Barta bounds for the 1sσ level of AlN¹⁹⁺ at R = 0.25

An electron in ℝ³ has H = −½Δ − 13/r_A − 7/r_B in atomic units, with A and B fixed 0.25 apart. With ξ = (r_A+r_B)/0.25 and η = (r_B−r_A)/0.25, 1sσ is f(ξ)g(η), where f has no node and g has no node. We enclose its energy E without any integral.

Bounds are rounded outwards (lower ones down, upper ones up). Gaps come from the printed bounds.

The atomic ψ = exp(−13r_A) has Hψ/ψ = −169/2 − 7/r_B, which has no floor. With both cusps, exp(−13r_A − 7r_B) has Hψ/ψ = −109 − 91cos θ, where AB subtends θ at the electron, so −200 ≤ E ≤ −18.

For E = −32p², 2r_Ar_B(H−E) acts on fg as the sum of
X = −(ξ²−1)∂² − 2ξ∂ + p²(ξ²−1) − 5ξ and Y = −(1−η²)∂² + 2η∂ + p²(1−η²) − 1.5η.
X's lowest eigenvalue α and Y's lowest β grow with p and cancel at 1sσ, so α + β ≥ 0 at some p proves E ≥ −32p². By Barta's inequality they lie within the ranges of Xf/f and Yg/g for positive trial functions.

From below, take p = 1.9, t = (ξ−1)/(ξ+1) in [0,1), and f = (ξ+1)^(0.32) e^(−1.9ξ)h(t). Then Xf/f has the term (3.8×1.32 − 5)ξ ≥ 0.016, and the rest is −1.536 − 0.1024t − [t(1−t)²h″ + (1 − 8.96t + 0.36t²)h′]/h. Put h = exp(∫v dt) with v = 0.01. That makes the rest
−1.546 − 0.0129t − 0.0034t² − 0.0001t³,
which runs from −1.5460 at t = 0 to −1.5624 at 1. Adding the ξ term's 0.016, α ≥ −1.547.
Put g = exp(∫v dη) with v = 1.07 + 0.78η − 0.32η². Then Yg/g = 3.61 − 1.5η − 3.61η² − (1−η²)(1.9249 + 1.0292η − 0.0764η² − 0.4992η³ + 0.1024η⁴) + 2η(1.07 + 0.78η − 0.32η²)
= 1.6851 − 0.3892η − 0.0487η² + 0.8884η³ − 0.1788η⁴ − 0.4992η⁵ + 0.1024η⁶,
whose turning and end values are 1.5600 at η = −1, 1.5600 at −0.996, 1.7778 at −0.37, 1.5642 at 0.50, 1.5885 at 0.84 and 1.5600 at 1. So β ≥ 1.559, α + β ≥ 0.012, and E ≥ −32(1.9)² ≥ −115.6. Here and below, coefficients are shown rounded, but each step and value uses the exact ones.

From above, take p = 1.878, and f = (ξ+1)^(0.33) e^(−1.878ξ)h(t). Then Xf/f has the term (3.756×1.33 − 5)ξ ≤ −0.00452, and the rest is −1.5695 − 0.1089t − [t(1−t)²h″ + (1 − 8.852t + 0.34t²)h′]/h. Put h = exp(∫v dt) with v = 0.01. That makes the rest
−1.5795 − 0.0205t − 0.0032t² − 0.0001t³,
which runs from −1.5795 at t = 0 to −1.6033 at 1. Adding the ξ term's −0.00452, α ≤ −1.584.
Put g = exp(∫v dη) with v = 1.19 + 0.53η − 0.19η². Then Yg/g = 3.5269 − 1.5η − 3.5269η² − (1−η²)(1.9461 + 0.8814η − 0.1713η² − 0.2014η³ + 0.0361η⁴) + 2η(1.19 + 0.53η − 0.19η²)
= 1.5808 − 0.0014η − 0.3495η² + 0.7028η³ − 0.2074η⁴ − 0.2014η⁵ + 0.0361η⁶,
whose turning and end values are 0.5600 at η = −1, 1.5808 at −0.002, 1.5615 at 0.46, 1.5748 at 0.84 and 1.5600 at 1. So β ≤ 1.581, α + β ≤ −0.003, and E ≤ −32(1.878)² ≤ −112.86.

At p = 1.9, α's floor −1.547 becomes −1.63 without the coefficient 0.01. At p = 1.9, β's floor 1.559 becomes −0.58 without the coefficient 1.07, 0.00 without the coefficient 0.78 and 0.92 without the coefficient −0.32. Without (ξ+1)^(0.32), Xf/f would fall like −1.2ξ and give no bound.

Tuning p and the polynomials in the two exponents, of the listed degrees in t and η, gives these bounds on E. It starts from a fit to the finite-difference results below. The slack is how far the floors lie under α and β at the true p.
degrees | lower | upper | gap/(−E) | slack under α, β | time
0, 0 | −322 | −74 | 218% | 0.09, 3 | 3 ms
0, 1 | −201 | −109 | 81% | 0.09, 2 | 20 ms
1, 2 | −120.3 | −112.2 | 7.1% | 0.0004, 0.2 | 60 ms
1, 3 | −114.6 | −113.1 | 1.3% | 0.0004, 0.03 | 70 ms
2, 4 | −113.84 | −113.61 | 0.20% | 5×10⁻⁶, 0.004 | 80 ms
3, 6 | −113.757 | −113.706 | 0.045% | <10⁻⁶, 0.0009 | 70 ms
4, 8 | −113.7346 | −113.7274 | 0.0063% | <10⁻⁶, 0.0001 | 0.1 s

Finite differences, uncertified, give E ≈ −113.731 and α = −β ≈ −1.568. At degree 3, the best Yg/g touches its floor at −1.00 (weight 0.04), 0.51 (weight 0.61) and 1.00 (weight 0.35), the weights being the Lagrange multipliers of the search for the highest floor. As a distribution these have ⟨η⟩ = 0.62 and ⟨η²⟩ = 0.55, against the true 0.61 and 0.53.